Sharing out the kinetic energy in Li₂H₅¹⁰⁺ as a piece of the face-centred cubic lattice

Nuclei 1–7, of charges 1, 1, 1, 1, 1, 3, 3, are fixed at (0,0,1), (0,1,0), (0,1,2), (0,2,1), (1,1,1), (2,1,0) and (2,2,1), in units of 0.6/√2. An electron in ℝ³, at distances r₁, …, r₇ from them, has H = −½Δ − 1/r₁ − … − 1/r₅ − 3/r₆ − 3/r₇ in atomic units. How well do fragments of fewer than 7 nuclei bound its ground energy E from below?

Bounds are rounded outwards (lower ones down, upper ones up). Gaps, and the percentages of them closed, come from the printed bounds.

The point group Cs makes the sites within {1,3}, {2,4} and {6,7} equivalent. The distances are
site | to 1 | to 2 | to 3 | to 4 | to 5 | to 6 | to 7
1 | 0 | 0.6 | 0.6 | 0.849 | 0.6 | 1.04 | 1.2
2 | 0.6 | 0 | 0.849 | 0.6 | 0.6 | 0.849 | 1.04
5 | 0.6 | 0.6 | 0.6 | 0.6 | 0 | 0.6 | 0.6
6 | 1.04 | 0.849 | 1.2 | 1.04 | 0.6 | 0 | 0.6

If H is an average of Hamiltonians with charges on fewer sites, E is at least the average of their ground energies, since H's ground state is a trial state for each of these fragments. If each fragment's weight is shared among its images under Cs, it's enough to match the total charges 2 on {1,3}, 2 on {2,4}, 1 on {5} and 6 on {6,7}. Single atoms do best with charge 11 each and the weights 2/11, 2/11, 1/11 and 6/11, which gives E ≥ −60.5. For more sites, a search with linear programs picks weights, and charges in steps of 0.5. Beyond pairs it skips some sets of sites, favouring the most spread out. Pairs are certified in spheroidal coordinates, larger fragments by Birman–Schwinger.

With nearest-neighbour pairs:
−½Δ − 5.5/r₁ − 5.5/r₃ (sites 0.6 apart) ≥ −26.34, weight 2/11
−½Δ − 5.5/r₂ − 5.5/r₄ (sites 0.6 apart) ≥ −26.34, weight 1/11
−½Δ − 5.5/r₂ − 5.5/r₅ (sites 0.6 apart) ≥ −26.34, weight 2/11
−½Δ − 5.5/r₆ − 5.5/r₇ (sites 0.6 apart) ≥ −26.34, weight 6/11
The charges add up: (2/11)(11) = 2 on {1,3}; (1/11)(11) + (2/11)(5.5) = 2 on {2,4}; (2/11)(5.5) = 1 on {5}; (6/11)(11) = 6 on {6,7}. So E ≥ −(2/11)(26.34) − (1/11)(26.34) − (2/11)(26.34) − (6/11)(26.34) ≥ −26.34.

With all pairs:
−½Δ − 5.5/r₁ − 5.5/r₇ (sites 1.2 apart) ≥ −19.94, weight 4/11
−½Δ − 5.5/r₂ − 5.5/r₇ (sites 1.04 apart) ≥ −20.87, weight 4/11
−½Δ − 5.5/r₅ − 5.5/r₆ (sites 0.6 apart) ≥ −26.34, weight 2/11
−½Δ − 5.5/r₆ − 5.5/r₇ (sites 0.6 apart) ≥ −26.34, weight 1/11
The charges add up: (4/11)(5.5) = 2 on {1,3}; (4/11)(5.5) = 2 on {2,4}; (2/11)(5.5) = 1 on {5}; (4/11)(5.5) + (4/11)(5.5) + (2/11)(5.5) + (1/11)(11) = 6 on {6,7}. So E ≥ −(4/11)(19.94) − (4/11)(20.87) − (2/11)(26.34) − (1/11)(26.34) ≥ −22.03.

With triples:
−½Δ − 4.5/r₁ − 3.5/r₆ − 3.5/r₇ (sites 1.04, 1.2, 0.6 apart) ≥ −17.70, weight 4/9
−½Δ − 3.5/r₂ − 3/r₅ − 4/r₇ (sites 0.6, 1.04, 0.6 apart) ≥ −18.14, weight 305/999
−½Δ − 4/r₂ − 3/r₆ − 3.5/r₇ (sites 0.849, 1.04, 0.6 apart) ≥ −16.74, weight 173/999
−½Δ − 4.5/r₂ − 3.5/r₆ − 4/r₇ ≥ −20.14, weight 53/999
−½Δ − 3.5/r₅ − 3/r₆ − 3/r₇ (sites 0.6, 0.6, 0.6 apart) ≥ −17.86, weight 8/333
The charges add up: (4/9)(4.5) = 2 on {1,3}; (305/999)(3.5) + (173/999)(4) + (53/999)(4.5) = 2 on {2,4}; (305/999)(3) + (8/333)(3.5) = 1 on {5}; (4/9)(7) + (305/999)(4) + (173/999)(6.5) + (53/999)(7.5) + (8/333)(6) = 6 on {6,7}. So E ≥ −(4/9)(17.70) − (305/999)(18.14) − (173/999)(16.74) − (53/999)(20.14) − (8/333)(17.86) ≥ −17.81.

With quadruples:
−½Δ − 3/r₁ − 2.5/r₄ − 3/r₆ − 3/r₇ (sites 0.849, 1.04, 1.2, 1.04, 0.849, 0.6 apart) ≥ −16.34, weight 10/21
−½Δ − 3/r₁ − 3/r₄ − 3/r₆ − 3/r₇ ≥ −17.08, weight 4/21
−½Δ − 2.5/r₂ − 2.5/r₄ − 3/r₆ − 3/r₇ (sites 0.6, 0.849, 1.04, 1.04, 0.849, 0.6 apart) ≥ −16.51, weight 1/21
−½Δ − 3.5/r₅ − 3/r₆ − 3/r₇ (sites 0.6, 0.6, 0.6 apart) ≥ −17.86, weight 2/7
The charges add up: (10/21)(3) + (4/21)(3) = 2 on {1,3}; (10/21)(2.5) + (4/21)(3) + (1/21)(5) = 2 on {2,4}; (2/7)(3.5) = 1 on {5}; (10/21)(6) + (4/21)(6) + (1/21)(6) + (2/7)(6) = 6 on {6,7}. So E ≥ −(10/21)(16.34) − (4/21)(17.08) − (1/21)(16.51) − (2/7)(17.86) ≥ −16.93.

All 7 nuclei together, with 9 Sturmian shells each, give −16.607 ≤ E ≤ −16.537 in 1.2 s. Gaps are measured from −16.537.
fragments | site sets tried | lower | gap/(−E) | previous gap closed | added time
atoms | 4 | −60.5 | 266% | – | –
nearest-neighbour pairs | 7 | −26.34 | 59% | 78% | 0.1 s
all pairs | 12 | −22.03 | 33% | 44% | 0.4 s
triples | 15 | −17.81 | 7.7% | 77% | 28 s
quadruples | 11 | −16.93 | 2.4% | 69% | 28 s

By weight, the chosen pairs are 0.978 apart, against 0.788 over all 21 pairs. Searching again without one pair and its equivalents takes −22.03 to −23.39 for {6,7}, −22.98 for {5,6}, −22.63 for {2,7} and −22.37 for {1,7}. The pair bound lets each fragment choose its own state, with these uncertified moments:
state | ⟨−½Δ⟩ | ⟨1/r⟩ at 1,3 | ⟨1/r⟩ at 2,4 | ⟨1/r⟩ at 5 | ⟨1/r⟩ at 6,7
{1,7}, charges 5.5, 5.5 | 14.2 | 3.10 | – | – | 3.10
{2,7}, charges 5.5, 5.5 | 13.7 | – | 3.14 | – | 3.14
{5,6}, charges 5.5, 5.5 | 13.8 | – | – | 3.65 | 3.65
{6,7}, charges 5.5, 5.5 | 13.8 | – | – | – | 3.65
all 7 | 5.6 | 1.07 | 1.28 | 2.12 | 2.56
On average they pay 13.9 of kinetic energy for 35.9 of attraction, where the real state pays 5.6 for 22.1.